Replacing the long-range repulsion in tropone by a short-range lower bound

The molecule is C₇H₆O, with the SMILES O=C1C=CC=CC=C1. Its eight heavy atoms, numbered in that order, have one π orbital each, and the eight bonds are 1–2–…–8 and 2–8. The Hamiltonian is H = −t Σ hᵢⱼ + Σ εᵢnᵢ + U Σ nᵢ↑nᵢ↓ + Σ Vᵢⱼ(nᵢ − 1)(nⱼ − 1), where hᵢⱼ = Σσ (c†ᵢσ cⱼσ + h.c.) hops along a bond. Here t = 2.4 eV and U = 8 eV. The site energy εᵢ is −4 eV on oxygen 1, and 0 elsewhere. The geometry is idealized as flat, with bonds of 1.4 Å, regular rings and radial bonds from the rings. The last sum has each pair of atoms once. At r Å apart, Vᵢⱼ is the screened form U/(2√(1 + 0.6117r²)) rounded to 0.01 eV, which at the shortest distances gives 2.70 eV at 1.40 Å, 1.90 eV at 2.37 Å and 1.81 eV at 2.52 Å.

E₀ is the lowest energy of this finite Pariser–Parr–Pople model with eight π electrons. How much of the repulsion can a short-range model keep, while staying below it as an operator?

Bounds are rounded outwards (lower ones down, upper ones up), and the uniform repulsion W is rounded down. Errors come from the printed numbers.

Up to one-body terms the repulsion is ½Σᵢⱼ Vᵢⱼnᵢnⱼ, with Vᵢᵢ = U. Its rows for inequivalent atoms are:
atom 1: 8.00, 2.70, 1.90, 1.30, 1.09, 1.09, 1.30, 1.90
atom 2: 2.70, 8.00, 2.70, 1.81, 1.51, 1.51, 1.81, 2.70
atom 3: 1.90, 2.70, 8.00, 2.70, 1.81, 1.51, 1.51, 1.81
atom 4: 1.30, 1.81, 2.70, 8.00, 2.70, 1.81, 1.51, 1.51
atom 5: 1.09, 1.51, 1.81, 2.70, 8.00, 2.70, 1.81, 1.51

Put xᵢ = nᵢ − ρᵢ, with ρ = (1.5, 0.82, 0.94, 0.94, 0.96, 0.96, 0.94, 0.94) rounded from the symmetry-averaged density of H's numerical ground state, so that Σxᵢ = 0; all eigenvalues below are on such neutral vectors. If V − W is positive semidefinite on them, dropping ½x·(V − W)x can only lower the energy. This is Onsager's argument, and it leaves the repulsion W and a one-body potential. The simpler model's ground state, tried in the full H, also gives an upper bound. A uniform on-site W can be as large as V's least eigenvalue, 4.685 eV, whose charge pattern is (0.15, −0.63, 0.44, −0.29, 0.09, 0.09, −0.29, 0.44). With W = 4.68 eV, the dropped term's mean in H's numerical ground state is spread over V's eigenvectors as follows.

eigenvalue v | ⟨x²⟩ along it | ½(v − 4.68)⟨x²⟩
4.685 | 0.5817 | 0.001
4.720 | 0.6031 | 0.012
5.219 | 0.4617 | 0.124
5.420 | 0.4405 | 0.163
6.089 | 0.2945 | 0.207
7.840 | 0.1612 | 0.255
8.672 | 0.1605 | 0.320

A small semidefinite program then chooses, for each of three ranges, a W that is positive semidefinite on neutral vectors and makes that mean nearly least, and V − W ⪰ 0 is checked exactly after rounding. The table has one entry of each symmetry class where some W isn't 0.

atom or pair | V | W on-site | W up to one bond | W up to two bonds
1 | 8.00 | 6.25 | 6.15 | 6.76
2 | 8.00 | 4.20 | 4.79 | 6.27
3 | 8.00 | 5.06 | 5.63 | 6.46
4 | 8.00 | 4.54 | 6.26 | 6.48
5 | 8.00 | 4.73 | 5.43 | 6.43
1–2 | 2.70 | 0 | 0.20 | 1.26
2–3 | 2.70 | 0 | 0.19 | 1.10
3–4 | 2.70 | 0 | 0.84 | 1.19
4–5 | 2.70 | 0 | 0.70 | 1.25
5–6 | 2.70 | 0 | 0.31 | 1.14
1–3 | 1.90 | 0 | 0 | 0.65
2–4 | 1.81 | 0 | 0 | 0.20
3–5 | 1.81 | 0 | 0 | 0.30
3–8 | 1.81 | 0 | 0 | 0.28
4–6 | 1.81 | 0 | 0 | 0.36

Each interacting model's energy is certified by Cholesky factorization in every spin sector, in about 7.9 s. The best determinant found, which breaks spin symmetry with |n↑ − n↓| up to 0.26, gives −18.467 eV, which is 1.526 eV above the last row's upper bound. Errors are measured from that bound, as shares of this correlation energy.

W | largest eigenvalue of V − W | dropped term's mean in H's state | Σ⟨nᵢ↑nᵢ↓⟩ in the simpler model | E₀ ≥ | E₀ ≤ | lower bound's error
none (Hartree) | 8.67 | 7.409 | 2.04 | −29.036 | −18.145 | 593%
uniform on-site | 3.99 | 1.082 | 1.59 | −21.147 | −19.915 | 76%
on-site | 3.77 | 0.851 | 1.59 | −20.912 | −19.918 | 60%
up to one bond | 2.75 | 0.331 | 1.54 | −20.342 | −19.975 | 23%
up to two bonds | 0.48 | 0.067 | 1.51 | −20.062 | −19.993 | 4.5%
all of V | 0.00 | 0.000 | 1.50 | −19.994 | −19.993 | –

Cutting V off in the fluctuations x, while keeping the one-body potential, isn't safe. Taking U alone or U and the bonds' Vᵢⱼ as W leaves least eigenvalues of −3.32 and −3.53 eV in V − W, and gives energies of about −16.951 and −19.802 eV, both above E₀.